Bose–Bose mixture on the chain at filling 1/2 + 1/4

Each site of the infinite chain holds any number of bosons a and b, with n = n_a + n_b. A site has 2 neighbours.
H = −Σ_⟨ij⟩ K_ij + Σ u_i, with K_ij = a_i†a_j + ½b_i†b_j + h.c. and u = ¾n_a(n_a − 1) + ¾n_b(n_b − 1) + 3n_a n_b.
Bound e, the lowest energy per site at mean density ⟨n_a⟩ = 1/2 and ⟨n_b⟩ = 1/4.

Bounds and percentage ranges are rounded outwards (lower ends down, upper ends up). Gaps and other percentages come from the printed numbers.

Anderson's bound writes H as a sum of overlapping cluster Hamiltonians h, each at least its lowest level. A chemical potential handles the density: replacing u by v = u + 1.32n_a + 0.35n_b shifts e by 0.7475. Each h conserves N = Σ n, so small N can be diagonalized (levels at or near the minimum are rounded down, to certified floors). For the tail of large N, h is bounded by a sum of one-site floors, since K_ij ≤ κ_i + κ_j with κ = n_a + ½n_b, and minimizing over the composition gives u ≥ ¾n² − ¾n. Of the coefficients of n_a and n_b, the lower is used for n.
A bond has h = −K₁₂ + ½(v₁ + v₂). On |a, b⟩, |ab, 0⟩ (symmetrized) it is [0.835, −3/2; −3/2, 2.335]. For N = 0…2 the lowest levels, with their (N_a, N_b), are 0, −0.34 (1, 0), −0.3431 (0, 2). For whole n the floor is 0.375n² − 0.715n ≥ 0.41n − 0.75 on each end, so h ≥ 0.41N − 1.5, which is at least −0.27 from N = 3 on. So e ≥ −0.7475 − 0.3431 ≥ −1.091.

For the star of bonds around a site, let h be 0.61u + 0.58n_a + 0.02n_b at the centre, plus the mean of 0.39u + 0.57n_a + 0.18n_b − K over its 2 neighbours. For N = 0…5 the lowest levels, with their (N_a, N_b), are 0, −0.3 (0, 1), −0.425 (2, 0), −0.4276 (3, 0), −0.3 (4, 0), −0.044 (5, 0). For whole n the floor is 0.4575n² − 0.9375n ≥ 0.36n − 0.84 on the centre and 0.14625n² − 0.36125n ≥ 0.36n − 0.8575 on each of 2 tips, so h ≥ 0.36N − 2.555, which is at least −0.395 from N = 6 on. The stars add up to H with u replaced by u + 1.15n_a + 0.2n_b, so e ≥ −0.625 − 0.4276 ≥ −1.053.

Trial states bound e from above. The best Gutzwiller product of one-site states that was found without phase separation has probabilities P(0), P(1), … ≈ 0.379, 0.500, 0.112, 0.009, <0.001, … with |⟨a⟩| = 0.68 and |⟨b⟩| = 0.46. From its unrounded amplitudes, on-site energy 0.264 and hopping −1.125 give e ≤ −0.861. Products of clusters of 2 sites, holding 1/2 of the bonds, give −0.885. Matrix-product states of bond dimension 2, 4 and 8 give −0.919, −0.985 and −0.986. Separating the species, each at density 3/4, in a matrix-product state, gives 2/3 × (−1.226) + 1/3 × (−0.524), or e ≤ −0.992.

In the table, a cluster's bonds first have equal weights within a class, each with its share of its ends. Then each u, n_a, n_b and bond gets its own weight. The chemical potential is optimized for every entry. Sectors up to the listed N are certified one by one, on symmetric states, which hold the lowest level by Perron–Frobenius. An asterisk means that the tail's floor is reached, so a higher N could do better. Gaps from the reweighted bounds to −0.992 are relative to T = 1.18, the size of the hopping energy in the phase-separated state.
clusters | sites | N ≤ | states in the largest sector | e ≥ (equal) | e ≥ (reweighted) | gap | seconds
bonds | 2 | 18 | 50 | −1.089 | −1.089 | 8.2% | 0.4
stars | 3 | 6 | 52 | −1.052 | −1.050 | 4.9% | 0.2
4 consecutive sites | 4 | 7 | 350 | −1.037 | −1.032 | 3.4% | 0.8
5 consecutive sites | 5 | 10 | 7956 | −1.021 | −1.016 | 2.0% | 8
6 consecutive sites | 6 | 10 | 31752 | −1.015 | −1.010* | 1.5% | 20

For the 6 consecutive sites, leaving the weights of n, of u or of the bonds unoptimized gives −1.013, −1.014 or −1.014. With all weights free, also making equivalent sites agree on every P(n) up to n = 4 gives −1.009. Thus −1.009 ≤ e ≤ −0.992, and the Gutzwiller bound is too high by 11% to 13% of T.

With the hopping scaled by s, using reweighted 4 consecutive sites:
s | e ≥ | Gutzwiller e ≤
1/4 | −0.184 | −0.119
1/2 | −0.447 | −0.330
3/4 | −0.734 | −0.586
5/4 | −1.335 | −1.147
3/2 | −1.640 | −1.439
2 | −2.255 | −2.034
As e is concave in s, the true hopping energy at s = 1 is at least (−2.255 + 0.992)/1 = −1.263 and at most (−0.992 + 0.447)/0.5 = −1.09.